A particle in a wavy disc with the harmonics 1, 2 and 6

A hard wall follows (0.8ρ cos t, ρ sin t), with ρ = 1 + 0.15 cos t + 0.15 cos 2t − 0.02 cos 6t. Bound the lowest eigenvalue λ of the continuum −∇² inside.

Bounds, including those on the sums u and v, are rounded outwards (lower ones down, upper ones up). Percentages come from the printed bounds.

The area is 0.81816π, so Faber–Krahn gives λ ≥ 7.068. In polar coordinates, these two sums solve −∇²ψ = k²ψ exactly, for k = 2.63 and 2.7:

u = J₀(2.63r) + 0.36 J₁(2.63r) cos θ + 0.11 J₂(2.63r) cos 2θ − 0.09 J₃(2.63r) cos 3θ − 0.42 J₄(2.63r) cos 4θ + 0.99 J₅(2.63r) cos 5θ − 4.4 J₆(2.63r) cos 6θ
v = J₀(2.7r) + 0.36 J₁(2.7r) cos θ + 0.17 J₂(2.7r) cos 2θ − 0.09 J₃(2.7r) cos 3θ − 0.48 J₄(2.7r) cos 4θ + 1.1 J₅(2.7r) cos 5θ − 3.6 J₆(2.7r) cos 6θ

Along the part of the wall that symmetry doesn't repeat, with each term rounded to four decimals and left out if that gives zero:

t | r, θ | u on the wall | v on the wall
0° | 1.024, 0.0° | −0.1394 + 0.1597 + 0.0516 − 0.0227 − 0.0396 + 0.0268 − 0.0280 = 0.0084 | −0.1704 + 0.1516 + 0.0808 − 0.0240 − 0.0492 + 0.0334 − 0.0264 = −0.0042
15° | 1.039, 18.5° | −0.1565 + 0.1473 + 0.0415 − 0.0132 − 0.0114 − 0.0013 + 0.0109 = 0.0173 | −0.1871 + 0.1393 + 0.0649 − 0.0139 − 0.0141 − 0.0016 + 0.0103 = −0.0022
30° | 1.047, 35.8° | −0.1652 + 0.1241 + 0.0164 + 0.0071 + 0.0340 − 0.0295 + 0.0259 = 0.0128 | −0.1955 + 0.1171 + 0.0257 + 0.0075 + 0.0422 − 0.0367 + 0.0244 = −0.0153
45° | 1.002, 51.3° | −0.1127 + 0.1037 − 0.0112 + 0.0196 + 0.0333 − 0.0056 − 0.0153 = 0.0118 | −0.1443 + 0.0990 − 0.0175 + 0.0206 + 0.0414 − 0.0070 − 0.0144 = −0.0222
60° | 0.935, 65.2° | −0.0276 + 0.0765 − 0.0314 + 0.0181 + 0.0047 + 0.0149 − 0.0145 = 0.0407 | −0.0603 + 0.0741 − 0.0495 + 0.0192 + 0.0058 + 0.0186 − 0.0137 = −0.0058
75° | 0.898, 77.9° | 0.0227 + 0.0399 − 0.0426 + 0.0102 − 0.0170 + 0.0130 + 0.0040 = 0.0302 | −0.0101 + 0.0389 − 0.0674 + 0.0108 − 0.0212 + 0.0163 + 0.0038 = −0.0289
90° | 0.870, 90.0° | 0.0620 − 0.0453 − 0.0229 + 0.0113 = 0.0051 | 0.0293 − 0.0718 − 0.0287 + 0.0108 = −0.0604
105° | 0.821, 102.1° | 0.1329 − 0.0424 − 0.0388 − 0.0083 − 0.0125 − 0.0087 + 0.0024 = 0.0246 | 0.1008 − 0.0418 − 0.0618 − 0.0088 − 0.0156 − 0.0109 + 0.0023 = −0.0358
120° | 0.792, 114.8° | 0.1767 − 0.0861 − 0.0264 − 0.0123 + 0.0026 − 0.0070 − 0.0057 = 0.0418 | 0.1452 − 0.0852 − 0.0422 − 0.0131 + 0.0033 − 0.0087 − 0.0054 = −0.0061
135° | 0.809, 128.7° | 0.1502 − 0.1271 − 0.0092 − 0.0121 + 0.0161 + 0.0021 − 0.0047 = 0.0153 | 0.1184 − 0.1255 − 0.0146 − 0.0129 + 0.0202 + 0.0027 − 0.0044 = −0.0161
150° | 0.825, 144.2° | 0.1279 − 0.1635 + 0.0135 − 0.0042 + 0.0153 + 0.0101 + 0.0069 = 0.0060 | 0.0958 − 0.1612 + 0.0214 − 0.0045 + 0.0191 + 0.0127 + 0.0065 = −0.0102
165° | 0.803, 161.5° | 0.1603 − 0.1936 + 0.0331 + 0.0075 − 0.0048 + 0.0004 + 0.0026 = 0.0055 | 0.1286 − 0.1913 + 0.0527 + 0.0080 − 0.0060 + 0.0005 + 0.0025 = −0.0050
180° | 0.784, 180.0° | 0.1883 − 0.2059 + 0.0403 + 0.0125 − 0.0159 − 0.0080 − 0.0063 = 0.0050 | 0.1571 − 0.2039 + 0.0643 + 0.0133 − 0.0200 − 0.0101 − 0.0060 = −0.0053

A fine grid with a bound on the second derivative proves u ≥ 0.0047 and v ≤ −0.0022 on the whole wall. As v(0) = 1, a nodal domain of v lies inside, so λ ≤ 2.7² = 7.29. If u were negative somewhere inside, that nodal domain would have the level 2.63², and so by Faber–Krahn an area of at least 0.8360π. The area 0.81816π is too small. So u is positive, and by Barta λ ≥ 2.63² = 6.9169, which falls short of the first bound. Linear programs for the coefficients, which must leave a margin for the gaps in the grid, give:

highest order | lower | upper | gap/upper | time
0 | 5.25 | 9.41 | 44% | 0.2 s
1 | 6.49 | 7.87 | 18% | 0.4 s
2 | 6.66 | 7.69 | 13% | 0.3 s
4 | 6.89 | 7.32 | 5.9% | 0.5 s
7 | 7.02 | 7.21 | 2.6% | 0.8 s
11 | 7.091 | 7.136 | 0.63% | 1.1 s
17 | 7.106 | 7.121 | 0.21% | 1.9 s

The best lower bound, 7.106, beats Faber–Krahn by 0.54%.